Weighted clusters for the spin-1/2 Heisenberg model on a modulated honeycomb lattice, J = (1, 0.8, −0.4, 0.5)

Spins 1/2 sit on an infinite honeycomb lattice with a periodic pattern of couplings. Its 2D cell has eight sites (A1 to A4, B1 to B4), and B4(0,−1) is B4 shifted by (0,−1) cells. Each cell's twelve bonds form four symmetry classes:
class 1, J₁ = 1: A1–A2, A3–A4 (making dimers)
class 2, J₂ = 0.8: A1–B4(0,−1), A2–B1, A3–B3, A4–B2(0,1) (making dimers)
class 3, J₃ = −0.4: B1–B4, B2–B3 (making dimers)
class 4, J₄ = 0.5: A1–B2, A2–B3(−1,0), A3–B1, A4–B4(1,0) (making dimers)
H = Σ J Sᵢ·Sⱼ counts each bond once, with ħ = 1. Bound the ground-state energy per site, e.

Bounds are rounded outwards (lower ones down, upper ones up). Unless stated otherwise, gaps and percentages come from the printed numbers.

Let c₁, c₂, c₃, c₄ be the means of ⟨S·S⟩ over each class. Then e = 0.25 c₁ + 0.4 c₂ − 0.1 c₃ + 0.25 c₄. Adding angular momenta shows −c₃ ≥ −1/4 on a bond, c₁ + c₂ ≥ −1 on a two-arm star (A1, A2, B4(0,−1)), c₂ + c₄ ≥ −1 on a two-arm star (A1, B2, B4(0,−1)) and c₁ + c₂ + c₄ ≥ −5/4 on a three-arm star (A1, A2, B2, B4(0,−1)). Multiplying by 0.1, 0.15, 0.15 and 0.1 and summing gives e ≥ −0.4500.

Any state bounds e from above. These repeat a unit along the given cell vectors, perhaps with commuting or disjoint gates on top, so that interval arithmetic can evaluate them on the infinite lattice.
optimized unit | repeated by | e ≤
24 unentangled spins | (1,0) (0,3) | −0.2112
24 spins with 36 commuting gates exp(−iθSᶻSᶻ), one a bond, in local axes | (1,0) (0,3) | −0.3235
one 16-site cluster | (1,1) (1,−1) | −0.3468
one 16-site cluster joined by two 4-site gates | (1,1) (1,−1) | −0.3521

For Anderson's cluster bound, spread one cell's total couplings, 2 for c₁, 3.2 for c₂, −0.8 for c₃ and 2 for c₄, over the matching terms in a cluster, to make an operator W. Averaged over its symmetry copies, ⟨W⟩ = 8e in the ground state, so e ≥ λ/8 for its lowest eigenvalue λ. The weights can be tuned, and other terms added with weights that cancel over equivalent places, since neither changes that average. These are five of 46 clusters tried with tuned weights, each the best trade-off of bound and simplicity in its size range, except II, picked as a weaker contrast:
I, a hexagon with one of its six neighbours: A1, A2, B1, A3, B3, B2, B4(0,−1)
II, a class-3 bond with its four neighbours and two further sites: B1, B4, A2, A1(0,1), A3, A4(−1,0), A4, A3(−1,0)
III, a hexagon with three of its six neighbours: A1, A2, B1, A3, B3, B2, B3(−1,0), A4, A2(1,0)
IV, a hexagon with five of its six neighbours: A1, A2, B1, A3, B3, B2, B3(−1,0), A4, A2(1,0), B4, B4(0,−1)
V, a class-2 bond with its four neighbours and seven further sites: A1, B4(0,−1), A4(−1,−1), B1(0,−1), A2, B2, A3(0,−1), A4(0,−1), B2(−1,0), B3(−1,0), A2(0,−1), A3(−1,−1), B1

The table has certified lower bounds on e, with the number of free weights in brackets. The gap is from a row's best bound to the best trial state's energy, relative to that energy's magnitude, 0.3521.
cluster | sites | bonds by class | equal weights | tuned weights | added pair terms | added four-site terms | gap | seconds
I | 7 | 1+3+1+2 | −0.3975 | −0.3849 (3) | −0.3814 (5) | none free | 8.3% | <0.1
II | 8 | 2+2+1+2 | −0.5130 | none free | −0.5001 (1) | none free | 42% | 0.2
III | 9 | 2+2+1+4 | −0.4168 | −0.3805 (5) | −0.3697 (13) | −0.3692 (28) | 4.9% | 0.5
IV | 11 | 2+3+2+4 | −0.4064 | −0.3751 (7) | −0.3669 (24) | not run | 4.2% | 0.7
V | 13 | 3+5+2+4 | −0.3937 | −0.3723 (10) | −0.3654 (39) | not run | 3.8% | 8
On V, tuned weights close 51% of the gap from −0.3937 and added pair terms 17%. The 7 sites of I beat the 8 of II by 0.1187.

Number the sites of V from 1 to 13. Each row's terms share its weight evenly.
for | terms | equal weight | mean in a ground state of that W | tuned weight
c₁ | 1–5 | 2/3 | −0.207 | 1.399
c₁ | 3–12 | 2/3 | −0.528 | 0.383
c₁ | 7–8 | 2/3 | −0.523 | 0.218
c₂ | 1–2 | 0.64 | −0.550 | 1.619
c₂ | 3–9 | 0.64 | −0.412 | 0.664
c₂ | 4–11 | 0.64 | −0.683 | 0.016
c₂ | 5–13 | 0.64 | −0.595 | 0.588
c₂ | 6–8 | 0.64 | −0.427 | 0.313
c₃ | 2–4 | −0.4 | 0.058 | −0.391
c₃ | 9–10 | −0.4 | 0.183 | −0.409
c₄ | 1–6 | 0.5 | −0.298 | 0.758
c₄ | 2–3 | 0.5 | −0.203 | 0.8
c₄ | 4–7 | 0.5 | −0.216 | 0.075
c₄ | 5–10 | 0.5 | −0.299 | 0.367
Equal weights let c₂ be −0.683 on 4–11 but −0.412 on the equivalent 3–9. Tuning gives these two terms the weights 0.016 and 0.66, and both means become −0.543 in a mixture of the tuned W's lowest states. For total Sᶻ = 1/2, 3/2, 5/2, 7/2, 9/2, W's lowest levels are −2.9783, −2.9783, −2.9628, −2.6510, −2.2028, and no other sector goes below the least of them. With these rounded weights, interval Cholesky factorization proves W ≥ −2.9784, so e ≥ −0.3723.

That optimum still tells apart operators that the lattice makes equivalent. Added terms equalize the sets (a), (b) and (c) in turn, each the best of up to four tried, using six of the 29 further free weights.
set | added terms | mean just before its turn | weight
(a) | S·S on 1–9 | −0.093 | 0.13
(a) | S·S on 2–8 | −0.139 | −0.16
(a) | S·S on 4–12 | 0.196 | 0.03
(b) | S·S on 2–10 | −0.090 | −0.07
(b) | S·S on 4–6 | 0.051 | 0.16
(b) | S·S on 6–13 | −0.128 | −0.09
(c) | S·S on 1–7 | −0.020 | 0.15
(c) | S·S on 3–5 | −0.078 | −0.2
(c) | S·S on 3–11 | −0.013 | 0.05
The 14 earlier weights are now 1.73, 0.24, 0.03, 2.11, 0.36, 0.04, 0.56, 0.13, −0.69, −0.11, 1.02, 0.63, 0.04, 0.31. With this rounding, W ≥ −2.9456, so e ≥ −0.3682, a gain of 0.0041. With unrounded weights, the three steps bring 32.3%, 49.3% and 18.4% of the gain. The table's −0.3654 comes from a separate certificate, with all 39 free weights tuned to seven decimals.

The best lower bound is the table's entry for V with added pair terms, whose certificate isn't printed. So −0.3654 ≤ e ≤ −0.3521, which is 0.1409 to 0.1542 below the unentangled state's −0.2112. Diagonalizing 16 sites with periods (1,0) (0,2) gives an uncertified −0.3705, which the lower bound rules out for the infinite lattice.
uncertified mean | optimum of cluster V | best trial state | difference × coefficient in e
c₁ | −0.3379 | −0.3033 | 0.0087
c₂ | −0.5678 | −0.6150 | −0.0189
c₃ | 0.0922 | 0.0130 | 0.0079
c₄ | −0.1780 | −0.1162 | 0.0155
The last column adds up to 0.0132, which differs from cluster V's gap of 0.0133 owing to rounding.

Retuning cluster V, without added terms, at other values of J₄ gives these bounds, beside its uncertified means:
J₄ | e ≥ | c₁ | c₂ | c₃ | c₄
−0.1 | −0.3471 | −0.35 | −0.61 | 0.14 | 0.04
0.1 | −0.3472 | −0.35 | −0.61 | 0.14 | −0.05
0.3 | −0.3556 | −0.35 | −0.59 | 0.14 | −0.12
0.7 | −0.4006 | −0.34 | −0.46 | 0.09 | −0.35
0.9 | −0.4421 | −0.30 | −0.36 | 0.07 | −0.48
1.3 | −0.5542 | −0.22 | −0.22 | 0.07 | −0.62
Used as a trial state at another J₄, the original ground state has energy e + (0.5 c₄)(J₄ − 0.5), which can't be below that row's bound. Since e ≤ −0.3521, J₄ = 0.9 gives c₄ ≥ (−0.4421 + 0.3521)/0.2 ≥ −0.450 and J₄ = 0.1 gives c₄ ≤ (−0.3472 + 0.3521)/(−0.2) ≤ −0.024.